The ground-state spin of Fe₁₄ as a sawtooth ring of 7 triangles

All 14 sites are Fe³⁺ (s = 5/2). H = Σ J Sᵢ·Sⱼ over 21 bonds (model values, cm⁻¹):
J = 10 on the path 1–2–…–14, 1–3, 1–13, 1–14, 3–5, 5–7, 7–9, 9–11, 11–13
Without diagonalizing, which total spin from 0 to 35 has the least energy E(S)? M is the total Sᶻ.

Bounds are rounded outwards (lower ones down, upper ones up). Differences and the percentage come from the printed bounds.

Lieb–Mattis fails on the loop 1–2–3–1, with its 3 antiferromagnetic bonds. A best collinear state turns 2, 5, 9, 13 down and frustrates 1–3, 1–14, 3–4, 6–7, 7–8, 10–11, 11–12, for an energy −1312.5 + 2×437.5 = −437.5 and |M| = 15. Others tie with it at |M| = 0, 5 and 10. A matrix-product state certifies E(0) ≤ −790.79. Any sector with a lower bound above that is out.

Split H − 30M into solvable pieces and their symmetry images, whose minima add up to a lower bound. S(A) sums the spins on the sites A. M′ is a piece's own M:
  5 S(1,2,3)² − 15M′ is least at spin 1/2: 5×0.75 − 15×(1/2) = −3.75 [7 images]
The pieces' fields total 2×15 = 30 on 1, 3, 5, 7, 9, 11, 13; 15 on 2, 4, 6, 8, 10, 12, 14. The field missing on single spins costs at most 7×15×(5/2) = 262.5. Subtract the squares' s(s+1) terms, 918.75. The sum is −7×3.75 − 262.5 − 918.75 = −1207.5, so at M = S, E(S) ≥ −1207.5 + 30S. That reaches −790.79 at S ≈ 13.89, and excludes S ≥ 14.

A moment bound minimizes ⟨H⟩ requiring only ⟨O†O⟩ ≥ 0 for spin polynomials O of a given degree (at degree 3, scalars and vectors on connected sites), and that S² acts as S(S+1) in the moments used. Optimality adds two facts about a sector's lowest state: ⟨[H, Sᵢ·Sⱼ×Sₖ]⟩ = 0, and ⟨[O, [H, O]]⟩ ≥ 0 for O = Σ c Sᵢ·Sⱼ. Certified bounds on E(S) (costs are for S = 2), with a dash where one wasn't run:
S | multiplets | degree 1 (10 moments, <0.1 s) ≥ | degree 2 (344, 0.4 s) ≥ | + optimality (344, 0.5 s) ≥ | + degree 3 (1092, 2 s) ≥ | trial ≤
0 | 5.6×10⁷ | −918.76 | −826.56 | −819.13 | −805.85 | −790.79
1 | 1.7×10⁸ | −918.76 | −826.73 | −819.20 | −805.87 | −790.02
2 | 2.6×10⁸ | −918.76 | −826.88 | −819.25 | −805.87 | −790.27
3 | 3.4×10⁸ | −918.76 | −826.95 | −819.24 | −805.79 | −788.80
4 | 4.0×10⁸ | −918.76 | −826.84 | −819.04 | −805.55 | −789.67
5 | 4.4×10⁸ | −918.76 | −826.24 | −818.38 | −804.95 | −788.53
6 | 4.5×10⁸ | −918.76 | −824.51 | −816.75 | −803.61 | −787.99
7 | 4.4×10⁸ | −918.76 | −820.92 | −813.55 | – | −788.25
8 | 4.2×10⁸ | −918.76 | −814.84 | −807.97 | – | −782.47
9 | 3.8×10⁸ | −918.76 | −805.46 | −799.05 | – | −774.00
10 | 3.3×10⁸ | −916.26 | −791.95 | −785.96 | – | –
11 | 2.8×10⁸ | −908.46 | −773.66 | – | – | –
12 | 2.3×10⁸ | −895.29 | −750.26 | – | – | –
13 | 1.8×10⁸ | −876.72 | −721.62 | – | – | –
The spins not listed are already excluded.

Degree 1 removes none; degree 2 removes S = 11, 12 and 13; optimality removes S = 10; degree 3 removes none. E(0) is enclosed to 15.06 cm⁻¹ (1.9% of 790.79). The bounds don't decide among S = 0 to 9. The trial energy for S = 2 is 0.52 cm⁻¹ above that for 0, and E(2) is enclosed to 15.6.